A particle in a wavy disc with the harmonics 1 and 6

A hard wall follows (ρ cos t, ρ sin t), with ρ = 1 + 0.3 cos t + 0.02 cos 6t. Bound the lowest eigenvalue λ of the continuum −∇² inside.

Bounds, including those on the sums u and v, are rounded outwards (lower ones down, upper ones up). Percentages come from the printed bounds.

The area is 1.0452π, so Faber–Krahn gives λ ≥ 5.533. In polar coordinates, these two sums solve −∇²ψ = k²ψ exactly, for k = 2.32 and 2.39:

u = J₀(2.32r) + 0.71 J₁(2.32r) cos θ + 0.06 J₂(2.32r) cos 2θ + 0.08 J₃(2.32r) cos 3θ − 0.27 J₄(2.32r) cos 4θ + 0.78 J₅(2.32r) cos 5θ + 1.8 J₆(2.32r) cos 6θ
v = J₀(2.39r) + 0.82 J₁(2.39r) cos θ + 0.03 J₂(2.39r) cos 2θ + 0.15 J₃(2.39r) cos 3θ − 0.46 J₄(2.39r) cos 4θ + 1.2 J₅(2.39r) cos 5θ + 0.98 J₆(2.39r) cos 6θ

Along the part of the wall that symmetry doesn't repeat, with each term rounded to four decimals and left out if that gives zero:

t | r | u on the wall | v on the wall
0° | 1.320 | −0.2805 + 0.2240 + 0.0292 + 0.0256 − 0.0379 + 0.0366 + 0.0229 = 0.0199 | −0.3080 + 0.2291 + 0.0146 + 0.0503 − 0.0705 + 0.0637 + 0.0146 = −0.0062
15° | 1.290 | −0.2574 + 0.2345 + 0.0253 + 0.0174 − 0.0177 + 0.0086 = 0.0107 | −0.2868 + 0.2437 + 0.0126 + 0.0343 − 0.0329 + 0.0150 = −0.0141
30° | 1.240 | −0.2153 + 0.2359 + 0.0145 + 0.0157 − 0.0243 − 0.0164 = 0.0101 | −0.2473 + 0.2505 + 0.0073 + 0.0292 − 0.0424 − 0.0105 = −0.0132
45° | 1.212 | −0.1900 + 0.2037 − 0.0156 + 0.0292 − 0.0180 = 0.0093 | −0.2232 + 0.2183 − 0.0308 + 0.0546 − 0.0315 = −0.0126
60° | 1.170 | −0.1488 + 0.1552 − 0.0141 − 0.0205 + 0.0130 + 0.0109 + 0.0120 = 0.0077 | −0.1835 + 0.1685 − 0.0072 − 0.0408 + 0.0244 + 0.0191 + 0.0077 = −0.0118
75° | 1.078 | −0.0485 + 0.0913 − 0.0232 − 0.0123 − 0.0100 + 0.0147 = 0.0120 | −0.0852 + 0.1013 − 0.0118 − 0.0245 − 0.0187 + 0.0258 = −0.0131
90° | 0.980 | 0.0699 − 0.0245 − 0.0144 − 0.0045 = 0.0265 | 0.0329 − 0.0126 − 0.0272 − 0.0029 = −0.0098
105° | 0.922 | 0.1440 − 0.1036 − 0.0199 + 0.0086 − 0.0058 − 0.0073 = 0.0160 | 0.1079 − 0.1179 − 0.0103 + 0.0173 − 0.0110 − 0.0128 = −0.0268
120° | 0.870 | 0.2133 − 0.2043 − 0.0107 + 0.0106 + 0.0047 − 0.0029 + 0.0023 = 0.0130 | 0.1784 − 0.2338 − 0.0056 + 0.0213 + 0.0090 − 0.0051 + 0.0015 = −0.0343
135° | 0.788 | 0.3238 − 0.2921 + 0.0058 + 0.0066 + 0.0025 = 0.0466 | 0.2917 − 0.3372 + 0.0118 + 0.0126 + 0.0045 = −0.0166
150° | 0.720 | 0.4148 − 0.3541 + 0.0082 + 0.0024 + 0.0020 − 0.0008 = 0.0725 | 0.3857 − 0.4111 + 0.0043 + 0.0045 + 0.0036 − 0.0005 = −0.0135
165° | 0.710 | 0.4281 − 0.3938 + 0.0140 − 0.0044 − 0.0023 − 0.0006 = 0.0410 | 0.3995 − 0.4575 + 0.0073 − 0.0090 − 0.0043 − 0.0010 = −0.0650
180° | 0.720 | 0.4151 − 0.4089 + 0.0165 − 0.0065 − 0.0048 − 0.0023 + 0.0008 = 0.0099 | 0.3860 − 0.4747 + 0.0086 − 0.0132 − 0.0090 − 0.0042 + 0.0005 = −0.1060

A fine grid with a bound on the second derivative proves u ≥ 0.0073 and v ≤ −0.0062 on the whole wall. As v(0) = 1, a nodal domain of v lies inside, so λ ≤ 2.39² = 5.7121. If u were negative somewhere inside, that nodal domain would have the level 2.32², and so by Faber–Krahn an area of at least 1.074π. The area 1.0452π is too small. So u is positive, and by Barta λ ≥ 2.32² = 5.3824, which falls short of the first bound. Linear programs for the coefficients, which must leave a margin for the gaps in the grid, give:

highest order | lower | upper | gap/upper | time
0 | 3.3 | 11.6 | 72% | 0.2 s
1 | 5.15 | 6.03 | 15% | 0.4 s
2 | 5.30 | 5.76 | 8.0% | 0.4 s
4 | 5.33 | 5.76 | 7.5% | 0.5 s
7 | 5.48 | 5.62 | 2.5% | 0.8 s
11 | 5.537 | 5.566 | 0.52% | 1.1 s
17 | 5.545 | 5.557 | 0.22% | 1.7 s

The best lower bound, 5.545, beats Faber–Krahn by 0.22%.